One hole at infinite repulsion on a graph of seven sites and eleven bonds

Six electrons, at most one to a site, move with the hopping T for each spin, whose one-particle matrix is also called T. For this Hamiltonian H, enclose the lowest eigenvalue E₀, and compare it with the fully polarized states, for
  T = −(c₁†c₂ + 3c₁†c₃ + 3c₁†c₄ + c₂†c₄ + 3c₂†c₅ + 2c₃†c₄ + 3c₃†c₆ + 2c₄†c₅ + 2c₄†c₆ + 2c₅†c₇ + 3c₆†c₇ + h.c.)

Bounds are rounded outwards (lower ones down, upper ones up). Percentages come from the rounded numbers as printed.

Split a state by the hole's site. Each hop maps one part unitarily onto another, so by Cauchy–Schwarz the energy is at least that of one particle whose amplitudes are the parts' norms, with every hopping negative (Nagaoka). For a positive vector, the least ratio of image to vector bounds that matrix from below. The negative hoppings map (18, 11, 20, 22, 13, 18, 11) to (−137, −79, −152, −167, −99, −137, −80), so E₀ ≥ −99/13 ≥ −7.6154.

Among polarized electrons the hole moves with −T. For the hole's amplitudes x in a polarized state, xᵀ(6 − T)x = (1/6)(2x₅ + 3x₆ + 6x₇)² + (1/6)(6x₁ + x₂ + 3x₃ + 3x₄)² + (1/18)(−x₂ + 9x₃ + x₄ + 6x₆)² + (1/90)(2x₂ + 10x₄ − 6x₅ + 15x₆)² + (1/30)(x₂ + 10x₄ + 8x₅)² + (1/630)(43x₂ + 42x₅)² + (871/315)x₂², so no polarized state lies below −6.

Pair the electrons instead, in singlets (i,j) = (c†ᵢ↑c†ⱼ↓ + c†ⱼ↑c†ᵢ↓)/√2, and add up one pairing for each site of the hole:
hole | singlets | amplitude a
1 | (2,5)(3,4)(6,7) | 5
2 | (1,3)(4,5)(6,7) | 2
3 | (1,4)(2,5)(6,7) | 5
4 | (1,3)(2,5)(6,7) | 6
5 | (1,3)(2,4)(6,7) | 3
6 | (1,7)(2,5)(3,4) | −3
7 | (1,6)(2,5)(3,4) | −1
A hop moves one end of a singlet, and each loop of 2k sites by which two pairings differ gives their overlap a factor (−½)ᵏ⁻¹. The hops have the overlaps −1/2 on 1–2, 3–6, 4–6; 1 on 1–3, 1–4, 2–4, 2–5, 3–4, 4–5, 6–7; 1/4 on 5–7. So ⟨H⟩ = −2Σ |Tᵢⱼ|·overlap·aᵢaⱼ/Σ aᵢ² = −2(−5 + 75 + 90 + 12 + 18 + 60 + 45/2 + 36 + 18 − 3/2 + 9)/109 = −668/109 ≤ −6.1284, and no ground state is fully polarized.

Hence −7.6154 ≤ E₀ ≤ −6.1284, a gap of 24% of the trial energy's depth below the spectrum's mean (at 0). Numerically (uncertified) E₀ ≈ −6.6849, so the lower bound has 63% of the slack.